Grand potential of free fermions on the trilayer square lattice with two types of bond at T = 1/2

The infinite trilayer square lattice has sites A, B and C in each cell (r₁,r₂). With a bare letter meaning cell 0, the bonds of type 1 are the translates of A–A(1,0), A–A(0,1), B–B(1,0), B–B(0,1), C–C(1,0) and C–C(0,1); those of type 2 are the translates of A–B and B–C. Spinless fermions hop with the one-particle matrix h, whose elements are −3 on type 1 and −1 on type 2, with site energies 1 on A, C and −1 on B measured from the chemical potential. With Boltzmann's constant 1, bound W = 1/6 − T ln 2 − Ω, where Ω is the grand potential per site.

Bounds are rounded outwards (lower ones down, upper ones up), and the gaps between them come from the printed numbers.

Over h's eigenvalues ε, Ω = ⟨ε⟩/2 − T⟨ln 2cosh(ε/2T)⟩. So W is the mean of g(x) = (1/2) ln cosh(√x) over the spectrum of x = h². As a sum of T ln(1 + x/ν²) over Matsubara frequencies ν, g has derivatives of alternating sign. The absolute entries of h map the site weights (2, 3, 2) to (29, 43, 29), at most 29/2 times as much, so x ≤ 841/4.

Summing the squares in a row of hᵏ gives the diagonal of h²ᵏ.
At A and C, h²: 4×3² + 2×1² = 38; h⁴: 38² + 4×18² + 4×9² + 8×6² + 1² = 3353; h⁶: 4×261² + 111² + 110² + 8×81² + 8×54² + 12×27² + 4×9² + 1² = 381794; h⁸: 3353² + 4×2160² + 4×1404² + 4×1008² + 4×996² + 4×486² + 24×324² + 220² + 12×108² + 4×81² + 4×54² + 4×12² = 49513253.
At B, h²: 4×3² + 3×1² = 39; h⁴: 39² + 4×18² + 4×9² + 12×6² = 3573; h⁶: 4×270² + 3×111² + 8×81² + 12×54² + 16×27² = 427707; h⁸: 3573² + 4×2268² + 4×1458² + 12×1008² + 4×486² + 32×324² + 12×108² + 4×81² = 58507677.

For k = 0, 1, …, the moments mₖ = ⟨xᵏ⟩ begin 1, 115/3, 10279/3, 1191295/3, 157534183/3, 22573874935/3. The means of (841/4 − x)xᵏ begin 2063/12, 18533/4, 1293153/4, 123914121/4, 14063582721/4.

A Gauss, Radau or Lobatto rule replaces the spectrum by a few weighted nodes with the same moments up to order K, fixing none, one or both ends of x's range as nodes. The others are the roots of a polynomial that is orthogonal under the weight which vanishes at those ends. The rule integrates a Hermite interpolant of g, whose remainder has one sign, so rules with a node at 0 give lower bounds and the others upper bounds.
K = 1: Lobatto gives 0.8177 g(0) + (460/2523) g(841/4), so W ≥ 1.258.
   Gauss gives g(115/3), so W ≤ 2.750.
K = 2: Radau gives 0.5711 g(0) + 0.4289 g(89.38), so W ≥ 1.878.
   Radau gives 0.93790 g(26.951) + 0.06210 g(841/4) ≈ 2.1095 + 0.4287, so W ≤ 2.539.
K = 3: Lobatto gives 0.50185 g(0) + 0.47270 g(69.776) + 0.025448 g(841/4) ≈ 0 + 1.810 + 0.176, so W ≥ 1.986.
   Gauss, from the roots of 4403x² − 597950x + 7835271, gives 0.77786 g(14.693) + 0.222142 g(121.112) ≈ 1.2214 + 1.1454, so W ≤ 2.367.
K = 4: Radau, from the roots of x² − 187.330x + 6384.91, gives 0.41195 g(0) + 0.46536 g(44.796) + 0.12269 g(142.53) ≈ 0 + 1.3960 + 0.6899, so W ≥ 2.085.
   Radau, from the roots of x² − 112.22x + 1143.8, gives 0.71359 g(11.338) + 0.27407 g(100.88) + 0.01234 g(841/4) ≈ 0.9545 + 1.2814 + 0.0852, so W ≤ 2.322.

Gaps are relative to the last row's midpoint, W ≈ 2.21, and some odd K are skipped.
K | W ≥ | W ≤ | gap/W
5 | 2.116 | 2.274 | 7.1%
6 | 2.153 | 2.259 | 4.8%
7 | 2.165 | 2.240 | 3.4%
8 | 2.180 | 2.233 | 2.4%
10 | 2.193 | 2.221 | 1.3%
12 | 2.199 | 2.215 | 0.72%
14 | 2.2029 | 2.2112 | 0.38%
16 | 2.2047 | 2.2094 | 0.21%
18 | 2.2057 | 2.2085 | 0.13%
20 | 2.2063 | 2.2079 | 0.072%
These rules and 20 exact moments took 0.3 s. The high-temperature series begins with about 9.583 − 142.8 + 4412 − 177122 ≈ −172843, with growing terms. Over a range of T, K = 8 gives:
T | W ≥ | W ≤
2 | 1.51587 | 1.51622
1 | 1.930 | 1.942
1/2 | 2.180 | 2.233
1/4 | 2.308 | 2.402
1/8 | 2.371 | 2.489

The derivatives of ½√x tanh(√x/2T) and of √x alternate too. At K = 20, the first gives the energy −2.3395 ≤ ⟨H − μN⟩ ≤ −2.3318 per site, hence for the entropy s = (⟨H − μN⟩ − Ω)/T, 0.093 ≤ s ≤ 0.113. The second gives −2.372 ≤ Ω ≤ −2.342 at T = 0.